Two electrons on a 3-sphere, between two solvable couplings

Two electrons on the surface of a 3-sphere in ℝ⁴ have H = −½(∇₁² + ∇₂²) + V, with V = 2/r along the chord r, for unit radius. For a radius of 2 bohr the energy is E/4 hartree. E is the lowest level of symmetry ³D°, whose states are functions of r times (x₁y₂ − x₂y₁)(z₁ + z₂) + (x₁z₂ − x₂z₁)(y₁ + y₂).

Bounds are rounded outwards (lower ones down, upper ones up), and λ's fraction of the way between the solvable couplings is rounded down. Relative errors come from the printed numbers.

Write the state as f(r) times the free state with orbital momenta 1 and 2. On f, H = 11/2 + K + V, and means ⟨…⟩ have the weight r⁴(4 − r²)^(5/2) on [0, 2]. Here Krᵏ = ¼k(k + 10) rᵏ − k(k + 3) rᵏ⁻². With V = λ/r and ε = E − 11/2, f = Σcₖrᵏ needs k(k + 3)cₖ = λcₖ₋₁ + [¼(k − 2)(k + 8) − ε]cₖ₋₂, with c₀ = 1.

At λ = 0, f = 1 has ε = 0.

To end at degree 1 the series needs ε = 11/4, and then c₁ = (1/4)λ and c₂ = −11/40 + (1/40)λ². The largest zero of c₂, λ² = 11, λ ≈ 3.31662, gives the nodeless ground state f ≈ 1 + 0.8292r.

ε(λ) is concave, being a minimum of linear functions, and λ = 2 lies at least 0.60302 of the way from 0 to 3.31662, so ε ≥ 0.60302 × 11/4 ≥ 1.658. The two exact states, used as trial states, give the tangents 2 × 0.86230 ≤ 1.725 and 11/4 − 1.31662 × 0.80054 ≤ 1.696, whose slopes are their means of 1/r.

At λ = 2 itself, take ε = 1, the best from a scan, and stop at degree 1, working with exact coefficients and rounding only for display:
f ≈ 1 + 0.5r
(K + V − 1)f ≈ 0.8750r.
Both are positive, so Barta gives ε ≥ 1.

⟨Krᵏ⟩ = 0 and ⟨r⟩ = μ = (8192/2079)/π ≈ 1.254254 give ⟨r²⟩ = 5/3. So Barta's unrounded f has ⟨f²⟩ ≈ 2.6709, mean 1 + 0.683899 and variance 0.01004. The second level is 6 at λ = 0, and it rises with λ, so Temple subtracts 0.01004/(6 − 1.683899).

Against the estimate ε ≈ 1.68233380 from 14 powers:
method | ε | relative error
chord | ≥ 1.658 | 1.4%
series of degree 1 | ≥ 1 | 41%
Temple | ≥ 1.68157 | 0.045%
better tangent | ≤ 1.696 | 0.81%
mean of Barta's f | ≤ 1.6839 | 0.093%
Hence 7.18157 ≤ E ≤ 7.1839.